Bazley's bounds for two electrons on a 3-sphere, with truncated Coulomb repulsion

Two electrons on the surface of a 3-sphere in ℝ⁴ have H = −½(∇₁² + ∇₂²) + V, with V = 5/(1 + r) along the chord r, for unit radius. E is the second level of symmetry ¹P°, whose states are functions of r times z₁ + z₂.

Bounds are rounded outwards (lower ones down, upper ones up). Gaps and other percentages come from the printed numbers.

Write the state as f(r) times the free state with orbital momenta 0 and 1. On f, H = 3/2 + K + V, and means ⟨…⟩ have the weight r²(4 − r²)^(3/2) on [0, 2]. Here Krᵏ = ¼k(k + 6) rᵏ − k(k + 1) rᵏ⁻², so Kr² = −6 + 4r² and Kr⁴ = −20r² + 10r⁴. ⟨Krᵏ⟩ = 0 and ⟨r⟩ = μ = (128/35)/π ≈ 1.164105 give ⟨r²⟩ = 3/2, ⟨r³⟩ = (16/9)μ, ⟨r⁴⟩ = 3, ⟨r⁵⟩ = (128/33)μ, ⟨r⁶⟩ = 7, ⟨r⁷⟩ = (4096/429)μ, ⟨r⁸⟩ = 18 and ⟨r⁹⟩ = (32768/1287)μ.

K has eigenfunctions f₀ = 1, f₁ = 1 − (2/3)r² and f₂ = 1 − (5/3)r² + (1/2)r⁴, at 0, 4 and 10, and ⟨f₁²⟩ = ⟨1 − (4/3)r² + (4/9)r⁴⟩ = 1 − 2 + 4/3 = 1/3 and ⟨f₂²⟩ = ⟨1 − (10/3)r² + (34/9)r⁴ − (5/3)r⁶ + (1/4)r⁸⟩ = 1 − 5 + 34/3 − 35/3 + 9/2 = 1/6. If P projects on the first n, Schwarz's inequality gives Bazley's V ≥ P(PV⁻¹P)⁻¹P. K plus this smaller operator is an n × n matrix with all other levels untouched, so its levels are lower bounds. V⁻¹ = (1 + r)/5 needs
⟨f₀|1 + r|f₀⟩ = ⟨1 + r⟩ = 1 + μ
⟨f₀|1 + r|f₁⟩ = ⟨1 + r − (2/3)r² − (2/3)r³⟩ = 1 + μ − 1 − (32/27)μ = −(5/27)μ
⟨f₁|1 + r|f₁⟩ = ⟨1 + r − (4/3)r² − (4/3)r³ + (4/9)r⁴ + (4/9)r⁵⟩ = 1/3 + (35/99)μ
⟨f₀|1 + r|f₂⟩ = ⟨1 + r − (5/3)r² − (5/3)r³ + (1/2)r⁴ + (1/2)r⁵⟩ = −(7/297)μ
⟨f₁|1 + r|f₂⟩ = ⟨1 + r − (7/3)r² − (7/3)r³ + (29/18)r⁴ + (29/18)r⁵ − (1/3)r⁶ − (1/3)r⁷⟩ = −(35/429)μ
⟨f₂|1 + r|f₂⟩ = ⟨1 + r − (10/3)r² − (10/3)r³ + (34/9)r⁴ + (34/9)r⁵ − (5/3)r⁶ − (5/3)r⁷ + (1/4)r⁸ + (1/4)r⁹⟩ = 1/6 + (7/39)μ.
Normalized, V⁻¹ ≈ [[0.4328, −0.07468, −0.01344], [−0.07468, 0.4469, −0.08059], [−0.01344, −0.08059, 0.4507]], which is inverted before rounding.
For n = 2, inverting and adding K gives [[2.379, 0.398], [0.398, 6.304]], with second eigenvalue 4.3415 + √(1.9625² + 0.398²) ≈ 6.344 < 10, so E − 3/2 ≥ 6.343.
For n = 3, inverting and adding K gives [[2.38844, 0.42565, 0.14733], [0.42565, 6.38787, 0.43963], [0.14733, 0.43963, 12.30162]], with second eigenvalue 6.398 < 18, so E − 3/2 ≥ 6.397.

Rayleigh–Ritz in the same functions gives upper bounds. Here are the bounds on E − 3/2, with gaps relative to V's shift of this level, about 2.41.
n | lower | upper | gap
2 | 6.343 | 6.453 | 4.6%
3 | 6.397 | 6.411 | 0.58%
4 | 6.4053 | 6.4090 | 0.15%
8 | 6.40840 | 6.40858 | 0.0075%
16 | 6.4085670 | 6.4085738 | 0.00028%
32 | 6.40857344 | 6.40857368 | 1.0×10⁻⁵%
The last step divides the gap by 0.00028/(1.0×10⁻⁵) ≈ 28, and 95% of the rest is the lower bound's, measured from the middle of the final enclosure. Inner projections and Rayleigh–Ritz on 8 powers of r, odd ones included (40 ms), give 6.4085736647 ≤ E − 3/2 ≤ 6.4085736721. Altogether 7.9085736647 ≤ E ≤ 7.9085736721.